Can H₄³⁺ as a disphenoid hold together at any size?

Nuclei 1,2 (charge 1) are at height z = 0.5a, 0.5a from the z axis, at azimuths 0° and 180°; nuclei 3,4 (charge 1) are at height z = −0.5a, 0.5a from the z axis, at azimuths 90° and 270°. They are held fixed. An electron in ℝ³, at distances r₁, …, r₄ from them, has H = −½Δ − 1/r₁ − 1/r₂ − 1/r₃ − 1/r₄ in atomic units. Does its ground energy E(a), plus the nuclear repulsion, ever fall below hydrogen's −0.5? If the charges are multiplied by t, below which t* does some size fall under the scaled atom's −0.5t²?

Bounds are rounded outwards (lower ones down, upper ones up), with coefficients of −1/a² rounded up and sizes after "up to" rounded down. The gap comes from the printed bounds.

The point group D₂d makes all 4 sites equivalent. The repulsion is u/a with u = 2/1 + 4/1.22, which with exact distances is between 5.26 and 5.27. So H₄³⁺ can be bound only where B = a(−0.5 − E) exceeds u.

Large a. For any vector field F, ‖∇ψ + Fψ‖² ≥ 0 shows that E is above the least value of W = potential + ½div F − ½F². Take F radial, of size Z(1 − r²/(0.5a)²), within 0.5a of each nucleus Z, and zero elsewhere. There the other charges Z′, at distances xa, attract by at most Φ/a + Gr/a², with Φ = Σ Z′/x and G = Σ Z′/(x(x − 0.5)). So W ≥ −Z²/2 − Φ/a − Gr/a² + (Z²r²/2 − 2Zr)/(0.5a)². Minimizing over r leaves −Z²/2 − Φ/a − (2 + 0.25G/Z)²/(0.5a²). Outside, W is harmonic, and it jumps up on leaving a sphere, so it is no lower. With exact distances and Φ and G rounded up, E is above this:
site 1: Φ = 1/1 + 2/1.22 ≈ 2.64 and G = 1/(1×0.5) + 2/(1.22×0.725) ≈ 4.26, giving −0.5 − 2.64/a − 18.8/a².

Small a. E rises with a (Lieb–Simon) from the united atom's −8, so B ≤ u up to a = 5.26/7.5 ≥ 0.7. Birman–Schwinger floors carry that on. They keep 6 shells of Sturmians a site, and overstate the attraction by giving all later shells the next one's strength, 1/7:
E(0.7) ≥ −4.16 covers a ≤ 5.26/3.66, so up to 1.4.
E(1.4) ≥ −2.73 covers a ≤ 5.26/2.23, so up to 2.3.
E(2.3) ≥ −1.93 covers a ≤ 5.26/1.43, so up to 3.6.
E(3.6) ≥ −1.4 covers a ≤ 5.26/0.9, so up to 5.8.
E(5.8) ≥ −1.08 covers a ≤ 5.26/0.58, so up to 9.
From 9 on, the large-a formula gives B ≤ 4.8 ≤ 5.26. So no size of this H₄³⁺ is bound. With 1, 2, 3 and 4 shells the steps only get to 1.9, 3.4, 5 and 6.6. It takes 5 steps with 6 shells (90 ms) and 5 steps with 8 shells (0.2 s).

Charges times t, at size a/t, have t² times the energy and t³ times the repulsion, so t* = sup B/u. (Below it the cluster beats one atom and bare nuclei, though it may still break up in other ways.) The floors below use 17 shells, or where starred Neumann bracketing with a sphere around each nucleus. Between rows E rises, and a²E lies above its chord, being a minimum of functions linear in a. That gives a ceiling on B throughout the stretch from the row before. The last column, from Gaussians, is uncertified.
a | E ≥ | B ≤ | B ≤, throughout | B ≈
0.5 | −4.903 | 2.21 | 2.46 | 2.20
1 | −3.380 | 2.88 | 2.88 | 2.88
1.5 | −2.598 | 3.15 | 3.15 | 3.15
2 | −2.122 | 3.25 | 3.25 | 3.24
2.5 | −1.803 | 3.26 | 3.27 | 3.25
3 | −1.574 | 3.23 | 3.26 | 3.22
4 | −1.272 | 3.09 | 3.23 | 3.08
5 | −1.089 | 2.95 | 3.09 | 2.93
6 | −0.9716 | 2.83 | 2.95 | 2.80
8 | −0.8448 | 2.76 | 2.87 | 2.68
10 | −0.7809 | 2.81 | 2.85 | 2.65
12 | −0.7431 | 2.92 | 2.93 | 2.64
15 | −0.7105 | 3.16 | 3.17 | 2.64
20 | −0.6763* | 3.53 | 3.58 | 2.63
Beyond 20, the large-a formula gives B ≤ 3.58. At a = 2.5 a Sturmian trial function has E ≤ −1.8, so B reaches 3.25. The ceiling 3.58 comes from 15 ≤ a ≤ 20, where B is really about 2.63, so most of the slack there is in the floors. So 3.25/5.27 ≤ t* ≤ 3.58/5.26, or t* is in [0.616, 0.681], a gap of 11% of the lower end.